Is there a bond in the 14rπ state of NeH¹⁰⁺?

An electron in ℝ³ has H = −½Δ − 10/r_A − 1/r_B in atomic units, with A and B fixed R apart. In ξ = (r_A+r_B)/R and η = (r_B−r_A)/R, the level that becomes 14r in the united atom, 14rπ, has axial angular momentum m = 1, no node in ξ and 12 nodes in η. With its energy E(R), does W = E + 10/R have a well, or dip under its limit at infinite R?

Bounds are rounded outwards (lower ones down, upper ones up), with the well's depth rounded down and distances after "good to" up. The percentage comes from the printed numbers.

The levels 2pπ, 3dπ, … differ only in η nodes and never cross. At large R the first 12 go to A's n = 2 to 13, so 14rπ ends at −25/98 on A, with n = 14 and parabolic numbers n₁ = 0, n₂ = 12. There W ≈ −25/98 + 9/R − 126/(5R²) − 655.6/R³ (uncertified), which repels at long range through the charges 1 and 9 of the fragments.

With E = −2p²/R², 2r_Ar_B(H−E) is the sum of X = −∂(ξ²−1)∂ + 1/(ξ²−1) + p²(ξ²−1) − 11Rξ on ξ > 1 and Y = −∂(1−η²)∂ + 1/(1−η²) + p²(1−η²) − 9Rη on |η| < 1. X's lowest eigenvalue α and Y's 13th β grow with p and cancel at the level, so 14rπ lies above a trial energy exactly when α + β > 0 there. On Laguerre and Legendre series, X and Y are diagonal plus a sum of squares. Dropping the squares beyond a cut gives exact floors under α and β, and zeroing the coefficients beyond it gives ceilings.
An uncertified scan of the curve suggests three distances, and their energies the trial value W = −0.1255, where p² = 5R + 0.06275R²:
R = 40, p² ≈ 300.40: α ≥ −400 and β ≥ 415, so α + β ≥ 15.
R = 50, p² ≈ 406.88: α ≤ −499.6 and β ≤ 499.5, so α + β ≤ −0.1.
R = 60, p² ≈ 525.90: α ≥ −599.95 and β ≥ 600.01, so α + β ≥ 0.06.
So W is under −0.1255 at 50 but above it at 40 and 60, and has a minimum between. Shorter cuts at N Laguerre and L Legendre terms show how many that takes:
N | L | W(40) ≥ | W(50) ≤ | W(60) ≥ | well? | time
2 | 23 | −0.25733 | −0.08955 | −1.05413 | undecided | 20 ms
2 | 26 | −0.19212 | −0.10901 | −0.58144 | undecided | 20 ms
3 | 29 | −0.11017 | −0.12459 | −0.26463 | undecided | 20 ms
3 | 32 | −0.10887 | −0.12580 | −0.16428 | undecided | 20 ms
4 | 35 | −0.10182 | −0.12586 | −0.12538 | yes | 20 ms
5 | 35 | −0.10174 | −0.12586 | −0.12535 | yes | 30 ms

Closer triples narrow it. W(50) is at least 0.00033 under W(48) and 0.00014 under W(52). W(49) is at least 6.2×10⁻⁶ under W(48.8) and 1.9×10⁻⁶ under W(49.2). W(49.04) is at least 2.9×10⁻⁸ under W(49.02) and 4.1×10⁻⁸ under W(49.06). So a minimum lies within 0.02 of 49.04, where W ≤ −0.125907.

Here are more enclosures along 14rπ. The kinetic energy T, and W's slope, which the virial theorem gives as −(W+T)/R from unrounded values, are uncertified.
R | E | W + 25/98 | T | slope
29 | [−0.365, −0.364] | [0.234, 0.236] | 0.411 | −0.013
39 | [−0.3544, −0.3543] | [0.1571, 0.1573] | 0.253 | −0.0040
50 | [−0.32587, −0.32586] | [0.12923, 0.12925] | 0.123 | 6.7×10⁻⁵
64 | [−0.28151, −0.28150] | [0.12984, 0.12986] | 0.125 | 9.0×10⁻⁶
78 | [−0.2742, −0.2741] | [0.1091, 0.1093] | 0.245 | −0.0013
120 | [−0.2657, −0.2656] | [0.0727, 0.0729] | 0.252 | −0.00058

To cover the gaps between these points, note that the product RE falls as R grows, with slope −T. So a floor under E at R keeps W ≥ −0.1265 inwards as far as (RE + 10)/(−0.1265):
E(64) ≥ −0.2816 gives RW ≥ −8.0224, good to 63.42.
E(63.42) ≥ −0.283 gives RW ≥ −7.94786, good to 62.83.
E(62.83) ≥ −0.2845 gives RW ≥ −7.875135, good to 62.26.
E(62.26) ≥ −0.286 gives RW ≥ −7.80636, good to 61.72.
E(61.72) ≥ −0.2874 gives RW ≥ −7.738328, good to 61.18.
E(61.18) ≥ −0.2888 gives RW ≥ −7.668784, good to 60.63.
E(60.63) ≥ −0.2903 gives RW ≥ −7.600889, good to 60.09.
E(60.09) ≥ −0.2918 gives RW ≥ −7.534262, good to 59.56.
E(59.56) ≥ −0.2933 gives RW ≥ −7.468948, good to 59.05.
E(59.05) ≥ −0.2948 gives RW ≥ −7.40794, good to 58.57.
In all, 50 steps reach 0, the shortest 0.22 long at R = 49.2. W ≥ −0.126 takes 131 steps (3.3 s). W ≥ −0.125925 takes 271 steps (8.3 s).

So the least W for R ≤ 64 is in [−0.125925, −0.125907], a gap of 2.7% of the depth 0.000655 that comes next. Leaving the well outwards costs at least 0.000655 hartree, as W(64) ≥ −0.125252. Its bottom is at least 0.12 above −25/98, so this well is only metastable.